Bosons with attraction between neighbours on the kagome lattice at filling 1

Each site of the infinite kagome lattice (corner-sharing triangles) holds any number of bosons, n = b†b. A site has 4 neighbours.
H = −Σ_⟨ij⟩ K_ij − ½ Σ_⟨ij⟩ n_i n_j + Σ u_i, with K_ij = b_i†b_j + h.c. and u = 6n(n − 1).
Bound e, the lowest energy per site at mean density ⟨n⟩ = 1.

Bounds and percentage ranges are rounded outwards (lower ends down, upper ends up). Gaps and other percentages come from the printed numbers.

Anderson's bound writes H as a sum of overlapping cluster Hamiltonians h, each at least its lowest level. Single bonds need no chemical potential here. Each h conserves N = Σ n, so small N can be diagonalized (levels at or near the minimum are rounded down, to certified floors). For the tail of large N, h is bounded by a sum of one-site floors, since ±K_ij ≤ n_i + n_j, and 2n_i n_j ≤ n_i² + n_j².
A bond has h = −K₁₂ − ½n₁n₂ + ¼(u₁ + u₂). On |1, 1⟩, |2, 0⟩ (symmetrized) it is [−1/2, −2; −2, 3]. For N = 0…2 the lowest levels are 0, −1, −1.4076. For whole n the floor is 1.25n² − 2.5n ≥ 1.2n − 2.45 on each end, so h ≥ 1.2N − 4.9, which is at least −1.3 from N = 3 on. So e ≥ 2 × (−1.4076) ≥ −2.816.

For the star of bonds around a site, let h be 0.62u − 1.4n at the centre, plus the mean of 0.38u + 0.55n − 2K − n n_centre over its 4 neighbours. For N = 0…9 the lowest levels are 0, −1.893, −2.469, −2.845, −3.0482, −3.0485, −2.699, −2.099, −1.278, −0.228. For whole n the floor is 3.22n² − 7.12n ≥ 1.3n − 5.2 on the centre and 0.445n² − 0.9325n ≥ 1.3n − 2.6925 on each of 4 tips, so h ≥ 1.3N − 15.97, which is at least −2.97 from N = 10 on. The stars add up to H with u replaced by u − 0.85n, so e ≥ 0.85 − 3.0485 ≥ −2.199.

Trial states bound e from above. The best Gutzwiller product of one-site states that was found has probabilities P(0), P(1), … ≈ 0.142, 0.721, 0.133, 0.004, <0.001, … with |⟨b⟩| = 0.80. From its unrounded amplitudes, on-site energy 1.7544, neighbours' interaction −1 and hopping −2.5596 give e ≤ −1.805. Products of clusters of 2 sites, holding 1/4 of the bonds, give −1.830. Those of 3 sites, holding 1/2 of the bonds, give −1.867.

In the table, a cluster's bonds first have equal weights within a class, each with its share of its ends. Then each u, n, K_ij and n_i n_j gets its own weight. The chemical potential is optimized for every entry. Sectors up to the listed N are certified one by one, on symmetric states, which hold the lowest level by Perron–Frobenius. A double star is a bond and every bond that touches it. A star's rim is the bonds among its tips. 'With all neighbours' adds every adjacent site, and all bonds among them. Gaps from the reweighted bounds to −1.867 are relative to T = 2.54, the size of the hopping energy in the cluster product.
clusters | sites | N ≤ | states in the largest sector | e ≥ (equal) | e ≥ (reweighted) | gap | seconds
bonds | 2 | 24 | 13 | −2.816 | −2.816 | 37% | 0.05
triangles | 3 | 6 | 7 | −2.473 | −2.473 | 24% | 0.02
stars | 5 | 9 | 71 | −2.225 | −2.199 | 13% | 0.1
stars with their rims | 5 | 11 | 230 | −2.262 | −2.199 | 13% | 0.6
double stars | 7 | 15 | 9176 | −2.152 | −2.116 | 9.8% | 3
bonds with all neighbours | 7 | 15 | 9176 | −2.193 | −2.116 | 9.8% | 3
triangles with all neighbours | 9 | 19 | 74856 | −2.160 | −2.070 | 8.0% | 48

Once averaged over the lattice's symmetries, a state has the same ⟨n⟩, ⟨u⟩ and ⟨K⟩ throughout each class, and reweighting exploits that. The optimum of the equally weighted triangles with all neighbours has these uncertified averages:
part | averages | its best share of the class's u or K
α: 3 sites of degree 4 | ⟨n⟩ = 1.00, ⟨u⟩ = 1.34 | 0.81
β: 6 sites of degree 2 | ⟨n⟩ = 1.00, ⟨u⟩ = 1.19 | 0.19
3 bonds α–α | ⟨K⟩ = 1.11 | 0.51
6 bonds α–β | ⟨K⟩ = 1.25 | 0.49
3 bonds β–β | ⟨K⟩ = 1.37 | <0.01
After reweighting, ⟨u⟩ = 1.43 on sites and ⟨K⟩ = 1.27 to 1.29 on bonds. Leaving the weights of n, of u or of the bonds unoptimized gives −2.073, −2.134 or −2.157. With all weights free, also making equivalent sites agree on every P(n) up to n = 4 adds nothing visible. At the reweighted optimum (−2.070) the 9-site cluster has N = 9, and P(n) ≈ 0.116, 0.770, 0.111, 0.003, <0.001, … on a site of degree 4, against 0.134, 0.735, 0.127, 0.004, <0.001, … in the cluster product. Thus −2.070 ≤ e ≤ −1.867, and the Gutzwiller bound is too high by 2.4% to 11% of T.

With the hopping scaled by s, using reweighted stars with their rims:
s | e ≥ | Gutzwiller e ≤ | its largest |⟨b⟩|
1/4 | −1.049 (limited by the tail) | −1.000 | 0
1/2 | −1.236 | −1.000 | 0
3/4 | −1.621 | −1.248 | 0.67
5/4 | −2.908 | −2.498 | 0.86
3/2 | −3.697 | −3.267 | 0.89
2 | −5.405 | −4.934 | 0.93
As e is concave in s, the true hopping energy at s = 1 is at least (−5.405 + 1.867)/1 = −3.538 and at most (−1.867 + 1.236)/0.5 = −1.262.